Closed walks for free fermions on a graph of seven sites and twelve bonds

Each site has one fermion mode, and the number of particles is free. Enclose the lowest eigenvalue E₀ of
  (a) H = (−2c₁†c₂ − 2c₁†c₃ − 2c₂†c₃ + c₂†c₄ + c₂†c₅ + c₃†c₄ + c₃†c₅ − 2c₃†c₆ − 2c₄†c₅ − 2c₄†c₇ − 2c₅†c₆ − 2c₅†c₇ + h.c.) + c₁†c₁ + c₂†c₂ − c₃†c₃ + c₄†c₄ − c₅†c₅ − c₆†c₆ + c₇†c₇
  (b) H = (−c₁†c₂ + c₁†c₃ − 2c₂†c₃ − 2c₂†c₄ − c₂†c₅ − c₃†c₄ − 2c₃†c₅ − 2c₃†c₆ − 2c₄†c₅ − c₄†c₇ − 2c₅†c₆ + c₅†c₇ + h.c.) + c₁†c₁ + c₂†c₂ + c₃†c₃ + c₄†c₄ + c₅†c₅ − c₆†c₆ + c₇†c₇
  (c) H = (−c₁†c₂ − 2c₁†c₃ − c₂†c₃ − 2c₂†c₄ − 2c₂†c₅ − 2c₃†c₄ − c₃†c₅ − 2c₃†c₆ − c₄†c₅ − c₄†c₇ − 2c₅†c₆ − 2c₅†c₇ + h.c.) + c₁†c₁ + 2c₂†c₂ + 2c₃†c₃ + 2c₄†c₄ + 2c₅†c₅ + 2c₆†c₆ + c₇†c₇

Bounds, including intermediate ones, are rounded outwards (lower ones down, upper ones up). Percentages come from the rounded numbers as printed.

(a) Let T be the one-particle matrix. Filling its negative levels gives E₀ = (tr T − S)/2, with S = tr |T|. S is bounded through the traces of powers of T, which are sums over closed walks. Here tr T = 1. Applied to each site's unit vector, T, T² and T³ give
  site 1 (and 7, in another order): (1, −2, −2, 0, 0, 0, 0), (9, 0, 4, −4, −4, 4, 0), (1, −34, −38, 8, 8, −4, 16)
  site 2 (and 4): (−2, 1, −2, 1, 1, 0, 0), (0, 11, 6, −2, −4, 2, −4), (−34, −7, −38, 31, 29, −6, 8)
  site 3 (and 5): (−2, −2, −1, 1, 1, −2, 0), (4, 6, 15, −4, −2, 2, −4), (−38, −38, −45, 29, 35, −28, 8)
  site 6: (0, 0, −2, 0, −2, −1, 0), (4, 2, 2, 2, 2, 9, 4), (−4, −6, −28, −6, −28, −17, −4)
Their squared norms add up to tr T² = 2·9 + 2·11 + 2·15 + 9 = 79, tr T⁴ = 2·145 + 2·197 + 2·317 + 129 = 1447 and tr T⁶ = 2·3001 + 2·4551 + 2·7827 + 1961 = 32719. By Hölder's inequality, √((tr T²)³/tr T⁴) ≤ S ≤ √(n tr T²) for n sites. That is √(79³/1447) ≤ S ≤ √(7·79), or 18.4589 ≤ S ≤ 23.5160.

By the rows' sums of absolute values, every level has a size x between 0 and 9. Sum over the levels a polynomial that is nonnegative there, and whose only odd power is x:
  (x − 3)²(9 − x)(x + 15) = −x⁴ + 162x² − 864x + 1215, so S ≤ (−1447 + 162·79 + 1215·7)/864 = 1241/54 ≤ 22.9815
  (x² − 7x + 11)²(x² + 14x + 60) = x⁶ − 65x⁴ + 2225x² − 7546x + 7260, so S ≤ (32719 − 65·1447 + 2225·79 + 7260·7)/7546 ≤ 21.9003
Finally, E₀ = (1 − S)/2.

Hence −10.4502 ≤ E₀ ≤ −8.7294, a gap of 19% of the upper bound's depth below the spectrum's mean (at 1/2). Numerically (uncertified) E₀ ≈ −10.1508, so the upper bound has 83% of the slack.

(b) Here tr T = 5. Applied to each site's unit vector, T, T² and T³ give
  site 1 (and 7): (1, −1, 1, 0, 0, 0, 0), (3, −4, 4, 1, −1, −2, 0), (11, −16, 20, 7, −3, −4, −2)
  site 2 (and 4): (−1, 1, −2, −2, −1, 0, 0), (−4, 11, −1, 0, 6, 6, 1), (−16, 11, −51, −34, −14, −16, 7)
  site 3 (and 5): (1, −2, 1, −1, −2, −2, 0), (4, −1, 15, 6, 4, 4, −1), (20, −51, −1, −14, −46, −42, −3)
  site 6: (0, 0, −2, 0, −2, −1, 0), (−2, 6, 4, 6, 4, 9, −2), (−4, −16, −42, −16, −42, −25, −4)
So tr T² = 2·3 + 2·11 + 2·15 + 9 = 67, tr T⁴ = 2·47 + 2·211 + 2·311 + 193 = 1331 and tr T⁶ = 2·855 + 2·4635 + 2·7087 + 4697 = 29851. By Hölder's inequality, √(67³/1331) ≤ S ≤ √(7·67), or 15.0322 ≤ S ≤ 21.6565.

Now x ≤ 9:
  (x − 3)²(9 − x)(x + 15) = −x⁴ + 162x² − 864x + 1215, so S ≤ (−1331 + 162·67 + 1215·7)/864 = 4507/216 ≤ 20.8658
  (x² − 6x + 6)²(x² + 12x + 42) = x⁶ − 54x⁴ + 1188x² − 2592x + 1512, so S ≤ (29851 − 54·1331 + 1188·67 + 1512·7)/2592 ≤ 18.5791
Finally, E₀ = (5 − S)/2.

Hence −6.7896 ≤ E₀ ≤ −5.0161, a gap of 24% of the upper bound's depth below the spectrum's mean (at 5/2). Numerically E₀ ≈ −6.3753, so the upper bound has 77% of the slack.

(c) Here tr T = 12. Applied to each site's unit vector, T, T² and T³ give
  site 1 (and 7): (1, −1, −2, 0, 0, 0, 0), (6, −1, −5, 6, 4, 4, 0), (17, −23, −45, 20, 1, 10, −14)
  site 2 (and 4): (−1, 2, −1, −2, −2, 0, 0), (−1, 14, 4, −4, −5, 6, 6), (−23, 43, −3, −45, −62, 14, 20)
  site 3 (and 5): (−2, −1, 2, −2, −1, −2, 0), (−5, 4, 18, −5, 4, −6, 4), (−45, −3, 60, −62, −9, −56, 1)
  site 6: (0, 0, −2, 0, −2, 2, 0), (4, 6, −6, 6, −6, 12, 4), (10, 14, −56, 14, −56, 48, 10)
So tr T² = 2·6 + 2·14 + 2·18 + 12 = 88, tr T⁴ = 2·130 + 2·326 + 2·458 + 320 = 2148 and tr T⁶ = 2·3540 + 2·8852 + 2·12696 + 9168 = 59344. By Hölder's inequality, √(88³/2148) ≤ S ≤ √(7·88), or 17.8117 ≤ S ≤ 24.8194.

Now x ≤ 10:
  (2x − 7)²(10 − x)(x + 17) = −4x⁴ + 827x² − 5103x + 8330, so S ≤ (−4·2148 + 827·88 + 8330·7)/5103 ≤ 24.0044
  (x² − 7x + 9)²(x² + 14x + 58) = x⁶ − 71x⁴ + 2203x² − 6174x + 4698, so S ≤ (59344 − 71·2148 + 2203·88 + 4698·7)/6174 ≤ 21.6369
  x(x − 5)²(10 − x)(2x² + 40x + 225) = −2x⁶ + 325x⁴ − 18125x² + 56250x, so S ≥ (2·59344 − 325·2148 + 18125·88)/56250 ≥ 18.0548
Finally, E₀ = (12 − S)/2.

Hence −4.8185 ≤ E₀ ≤ −3.0274, a gap of 20% of the upper bound's depth below the spectrum's mean (at 6). Numerically E₀ ≈ −4.3388, so the upper bound has 73% of the slack.